Anticommuting sets for a compass model in a field on the complete graph of five sites

Each site has a spin ½ with Pauli matrices X, Y, Z, and a string is a product of these. Enclose the lowest eigenvalue E₀ of
  (a) H = X₁X₂ + Z₁Z₃ + Z₁Z₄ − Y₁Y₅ − Y₂Y₃ − X₂X₄ + Z₂Z₅ − Y₃Y₄ + X₃X₅ + X₄X₅ − 2Y₁ − Y₂ − Y₃ − Y₄ − 2Y₅
  (b) H = −X₁X₂ − Y₁Y₃ − X₁X₄ − Z₁Z₅ − Z₂Z₃ − X₂X₄ − Y₂Y₅ − Y₃Y₄ − X₃X₅ − Z₄Z₅ − Z₁ − Z₂ − Z₃ − Z₄ − Z₅

Bounds are rounded outwards (lower ones down, upper ones up). Percentages come from the rounded numbers as printed.

(a) Giving each term its own lowest eigenvalue, E₀ ≥ −17. These terms anticommute:
  X₁X₂ with Z₁Z₃, Z₁Z₄, Y₁Y₅, Y₂Y₃, Z₂Z₅, Y₁, Y₂
  Z₁Z₃ with Y₁Y₅, Y₂Y₃, Y₃Y₄, X₃X₅, Y₁, Y₃
  Z₁Z₄ with Y₁Y₅, X₂X₄, Y₃Y₄, X₄X₅, Y₁, Y₄
  Y₁Y₅ with Z₂Z₅, X₃X₅, X₄X₅
  Y₂Y₃ with X₂X₄, Z₂Z₅, X₃X₅
  X₂X₄ with Z₂Z₅, Y₃Y₄, Y₂, Y₄
  Z₂Z₅ with X₃X₅, X₄X₅, Y₂, Y₅
  Y₃Y₄ with X₃X₅, X₄X₅
  X₃X₅ with Y₃, Y₅
  X₄X₅ with Y₄, Y₅
A sum Σ aP of mutually anticommuting strings squares to Σ a², so it is at least −√(Σ a²). Splitting the terms into such groups,
  −2Y₁ + X₁X₂ + Z₁Z₃ ≥ −√(4 + 1 + 1) = −√6
  −X₂X₄ + Z₁Z₄ − Y₄ ≥ −√(1 + 1 + 1) = −√3
  X₃X₅ + Z₂Z₅ − 2Y₅ ≥ −√(1 + 1 + 4) = −√6
  X₄X₅ − Y₁Y₅ ≥ −√(1 + 1) = −√2
  −Y₂ − Y₃ − Y₂Y₃ − Y₃Y₄ ≥ −4 (term by term)
and E₀ ≥ −4 − √2 − √3 − 2√6 ≥ −12.0453.

Putting a = ⟨P⟩ gives Σ⟨P⟩² ≤ 1 on any such set. These inequalities can be added with weights, even where the sets overlap. The weighted sets
  3 × {X₁X₂, Z₁Z₃, Y₁}
  1 × {X₁X₂, Z₁Z₄, Y₁}
  2 × {Z₁Z₄, X₂X₄, Y₄}
  2 × {Z₁Z₄, X₂X₄, Y₃Y₄}
  2 × {Z₁Z₃, Y₂Y₃, X₃X₅}
  2 × {Z₁Z₃, X₃X₅, Y₃}
  1 × {X₁X₂, Z₂Z₅, Y₂}
  1 × {X₂X₄, Z₂Z₅, Y₂}
  1 × {Z₂Z₅, X₃X₅, Y₅}
  3 × {Z₂Z₅, X₄X₅, Y₅}
  1 × {Z₁Z₄, Y₁Y₅, X₄X₅}
  1 × {Y₁Y₅, Z₂Z₅, X₄X₅}
add up to 5⟨X₁X₂⟩² + 7⟨Z₁Z₃⟩² + 6⟨Z₁Z₄⟩² + 2⟨Y₁Y₅⟩² + 2⟨Y₂Y₃⟩² + 5⟨X₂X₄⟩² + 7⟨Z₂Z₅⟩² + 2⟨Y₃Y₄⟩² + 5⟨X₃X₅⟩² + 5⟨X₄X₅⟩² + 4⟨Y₁⟩² + 2⟨Y₂⟩² + 2⟨Y₃⟩² + 2⟨Y₄⟩² + 4⟨Y₅⟩² ≤ 20. By Cauchy–Schwarz, with each squared coupling divided by its coefficient in that sum,
  ⟨H⟩² ≤ 20·(1/5 + 1/7 + 1/6 + 1/2 + 1/2 + 1/5 + 1/7 + 1/2 + 1/5 + 1/5 + 4/4 + 1/2 + 1/2 + 1/2 + 4/4) = 2626/21,
so E₀ ≥ −11.1825.

For an upper bound, start from the state with Y₁ = Y₂ = Y₃ = Y₄ = Y₅ = 1. With c = cos θ and s = sin θ, U = exp(iθG/2) has U†PU = cP + i·sPG if P anticommutes with G. Apply U in turn for
  G = X₂Z₄, c₁ = 24/25, s₁ = 7/25
  G = Z₄X₅, c₂ = 40/41, s₂ = −9/41
  G = X₁Z₂Y₃, c₃ = 40/41, s₃ = −9/41
Only products of the fixed strings have nonzero means in the starting state, so ⟨X₁X₂⟩ = c₁s₃ = −216/1025, ⟨Z₁Z₃⟩ = ⟨X₃X₅⟩ = 0, ⟨Z₁Z₄⟩ = s₁s₃ = −63/1025, ⟨Y₁Y₅⟩ = c₂c₃ = 1600/1681, ⟨Y₂Y₃⟩ = ⟨Y₂⟩ = c₁c₃ = 192/205, ⟨X₂X₄⟩ = s₁c₂c₃ = 448/1681, ⟨Z₂Z₅⟩ = s₁s₂ = −63/1025, ⟨Y₃Y₄⟩ = ⟨Y₄⟩ = c₁c₂ = 192/205, ⟨X₄X₅⟩ = c₁s₂ = −216/1025, ⟨Y₁⟩ = c₃ = 40/41, ⟨Y₃⟩ = 1, ⟨Y₅⟩ = c₂ = 40/41. This gives ⟨H⟩ = −216/1025 − 63/1025 − 1600/1681 − 192/205 − 448/1681 − 63/1025 − 192/205 − 216/1025 − 2·(40/41) − 192/205 − 1 − 192/205 − 2·(40/41) ≤ −10.4114.

Hence −11.1825 ≤ E₀ ≤ −10.4114, a gap of 7.4% of the trial energy's depth below the spectrum's mean (at 0). Numerically (uncertified) E₀ ≈ −10.6528, so the lower bound has 69% of the slack. In the numerical ground state the sets have Σ⟨P⟩² ≈ 0.97, 0.97, 0.95, 0.91, 0.89, 1.00, 0.94, 0.95, 0.97, 0.97, 0.89, 0.89. Equality in the bound would need, among other things, ⟨X₃X₅⟩ ≈ −0.36, ⟨X₁X₂⟩ ≈ −0.36 and ⟨X₄X₅⟩ ≈ −0.36, where that state has −0.17, −0.18 and −0.18.

(b) Term by term, E₀ ≥ −15. These terms anticommute:
  X₁X₂ with Y₁Y₃, Z₁Z₅, Z₂Z₃, Y₂Y₅, Z₁, Z₂
  Y₁Y₃ with X₁X₄, Z₁Z₅, Z₂Z₃, X₃X₅, Z₁, Z₃
  X₁X₄ with Z₁Z₅, Y₃Y₄, Z₄Z₅, Z₁, Z₄
  Z₁Z₅ with Y₂Y₅, X₃X₅
  Z₂Z₃ with X₂X₄, Y₂Y₅, Y₃Y₄, X₃X₅
  X₂X₄ with Y₂Y₅, Y₃Y₄, Z₄Z₅, Z₂, Z₄
  Y₂Y₅ with X₃X₅, Z₄Z₅, Z₂, Z₅
  Y₃Y₄ with X₃X₅, Z₄Z₅, Z₃, Z₄
  X₃X₅ with Z₄Z₅, Z₃, Z₅
Grouping the terms,
  −X₁X₂ − Z₂ ≥ −√(1 + 1) = −√2
  −Z₂Z₃ − X₂X₄ − Y₃Y₄ ≥ −√(1 + 1 + 1) = −√3
  −Y₁Y₃ − X₁X₄ − Z₁Z₅ ≥ −√(1 + 1 + 1) = −√3
  −X₃X₅ − Z₅ − Y₂Y₅ ≥ −√(1 + 1 + 1) = −√3
  −Z₁ − Z₃ − Z₄ − Z₄Z₅ ≥ −4 (term by term)
and E₀ ≥ −4 − √2 − 3√3 ≥ −10.6104.

The weighted sets
  1 × {X₁X₂, Y₁Y₃, Z₁}
  1 × {Z₂Z₃, X₂X₄, Y₃Y₄}
  1 × {X₂X₄, Y₃Y₄, Z₄}
  1 × {Y₁Y₃, X₃X₅, Z₃}
  1 × {Y₁Y₃, X₁X₄, Z₁Z₅}
  1 × {X₁X₄, Y₃Y₄, Z₄Z₅}
  1 × {X₁X₂, Y₂Y₅, Z₂}
  1 × {Y₂Y₅, X₃X₅, Z₅}
add up to 2⟨X₁X₂⟩² + 3⟨Y₁Y₃⟩² + 2⟨X₁X₄⟩² + ⟨Z₁Z₅⟩² + ⟨Z₂Z₃⟩² + 2⟨X₂X₄⟩² + 2⟨Y₂Y₅⟩² + 3⟨Y₃Y₄⟩² + 2⟨X₃X₅⟩² + ⟨Z₄Z₅⟩² + ⟨Z₁⟩² + ⟨Z₂⟩² + ⟨Z₃⟩² + ⟨Z₄⟩² + ⟨Z₅⟩² ≤ 8. By Cauchy–Schwarz,
  ⟨H⟩² ≤ 8·(1/2 + 1/3 + 1/2 + 1 + 1 + 1/2 + 1/2 + 1/3 + 1/2 + 1 + 1 + 1 + 1 + 1 + 1) = 268/3,
so E₀ ≥ −9.4517.

For an upper bound, start from the state with Z₁ = Z₂ = Z₃ = Z₄ = Z₅ = 1. Apply U in turn for
  G = Y₃X₄, c₁ = 24/25, s₁ = 7/25
  G = Y₁X₃, c₂ = 24/25, s₂ = 7/25
  G = Y₂X₄, c₃ = 24/25, s₃ = −7/25
  G = Y₁X₂, c₄ = 24/25, s₄ = −7/25
Then ⟨X₁X₂⟩ = −s₁s₂s₃c₄ − c₂s₄ = 113232/390625, ⟨Y₁Y₃⟩ = c₁s₂ = 168/625, ⟨X₁X₄⟩ = s₁s₂c₄ + c₂s₃s₄ = 2352/15625, ⟨Z₁Z₅⟩ = ⟨Z₁⟩ = c₂c₄ − s₁s₂s₃s₄ = 357599/390625, ⟨Z₂Z₃⟩ = c₁c₂c₃c₄ = 331776/390625, ⟨X₂X₄⟩ = −s₃ = 7/25, ⟨Y₂Y₅⟩ = ⟨X₃X₅⟩ = 0, ⟨Y₃Y₄⟩ = s₁c₂c₃ = 4032/15625, ⟨Z₄Z₅⟩ = ⟨Z₄⟩ = c₁c₃ = 576/625, ⟨Z₂⟩ = c₃c₄ = 576/625, ⟨Z₃⟩ = c₁c₂ = 576/625, ⟨Z₅⟩ = 1. This gives ⟨H⟩ = −113232/390625 − 168/625 − 2352/15625 − 357599/390625 − 331776/390625 − 7/25 − 4032/15625 − 576/625 − 357599/390625 − 576/625 − 576/625 − 576/625 − 1 ≤ −8.6139.

Hence −9.4517 ≤ E₀ ≤ −8.6139, a gap of 9.7% of the trial energy's depth below the spectrum's mean (at 0). Numerically E₀ ≈ −8.8845, so the lower bound has 68% of the slack. In the ground state the sets have Σ⟨P⟩² ≈ 0.95, 0.83, 0.95, 0.93, 0.87, 0.87, 0.93, 1.00. Equality in the bound would need, among other things, ⟨Y₂Y₅⟩ ≈ 0.42, ⟨X₃X₅⟩ ≈ 0.42 and ⟨X₁X₄⟩ ≈ 0.42, where that state has 0.21, 0.22 and 0.30.